Is there a gap in a qutrit chain with the moves 10 ↔ 21 and 12 ↔ 20?

Each site of an infinite chain has the states |0⟩, |1⟩, |2⟩, and H = Σhᵢ, where hᵢ acts on 2 consecutive sites as P₁ + P₂ + (1/2)P₃, with orthogonal projectors on
P₁: 2|10⟩ − |21⟩
P₂: |12⟩ − |20⟩
P₃: |22⟩
Bound Δ, the infimum of the positive spectrum over all finite defects and domain walls between zero-energy states.

All bounds are rounded outwards (lower ones down, upper ones up).

Up to period 3, the repeating patterns on which no term acts are 0 and 1.

On 3 sites, h₁+h₂ splits the strings on which it acts into connected classes:
010 021 (and 2 more with this spectrum): [[4,−2], [−2,1]]/5, eigenvalues 0, 1
022: 1/2
100 210 221: [[8,−4,0], [−4,10,−4], [0,−4,7]]/10, characteristic polynomial 50x³ − 125x² + 87x − 16, eigenvalues 0.292, 0.752, 1.46
102 212 220: [[8,−4,0], [−4,7,−5], [0,−5,10]]/10, characteristic polynomial 20x³ − 50x² + 33x − 4, eigenvalues 0.156, 0.874, 1.47
110 121 201: [[8,−4,0], [−4,7,−5], [0,−5,5]]/10, characteristic polynomial x(10x² − 20x + 9), eigenvalues 0, (10 − √10)/10, (10 + √10)/10
112 120 200: [[1,−1,0], [−1,2,−1], [0,−1,1]]/2, eigenvalues 0, 1/2, 3/2
122 202: [[2,−1], [−1,1]]/2, characteristic polynomial 4x² − 6x + 1, eigenvalues (3 − √5)/4, (3 + √5)/4
222: 1

Lower bounds. Let εₘ be the least nonzero level of m consecutive terms with open ends. Terms more than 1 apart commute, so their products are ≥ 0, and ‖h‖ ≤ 1. Squaring the block and adding its translates, as Knabe did, then gives Δ ≥ (mεₘ − 1)/(m − 1), which no length below makes positive. A semidefinite program also looks for a γ for which H² − γH splits into positive m-term pieces and positive distant products, so Δ ≥ γ.
m | largest matrix | εₘ ≥ | in the class of | unknowns in the program | γ | seconds
2 | 3 | 0.1556 | 102 | 3 | fails (≈ −0.32) | 0.02
3 | 5 | 0.0803 | 1012 | 26 | fails (≈ −0.084) | 0.06
4 | 8 | 0.0498 | 10112 | 144 | fails (≈ −0.047) | 0.1
5 | 13 | 0.0335 | 111012 | – | not run | 0.1
6 | 21 | 0.0234 | 1110112 | – | not run | 0.3
7 | 34 | 0.0172 | 11110112 | – | not run | 0.6
8 | 55 | 0.0131 | 111101112 | – | not run | 2

Upper bounds. H maps a finite defect in such patterns only to other shapes and positions of it, and any positive level among these is at least Δ (z is the Bloch phase per step, tried at ±1). A search of hundreds of defects for low levels gave these examples:
- …000 2 111… and …000 10 111… form a closed class, which stays in place. On it 5H = [[1,−2], [−2,4]]. Here there is 1 zero mode, and the next level is 1.
- …000 12 111…, …000 20 111… and …000 110 111… form a closed class, which stays in place. On it 10H = [[7,−5,−4], [−5,5,0], [−4,0,8]]. Here there is 1 zero mode, and the next level is (10 − √10)/10 ≤ 0.6838.
- …111 2 000… only hops, in steps of 1. On it 2H = 2 − z − z⁻¹. Its rank is 0 at z = 1 but 1 at z = −1. So a band rises continuously from zero, as about 0.50 times the squared change in wave number.

Hence Δ = 0, and no block of any length could give a positive bound.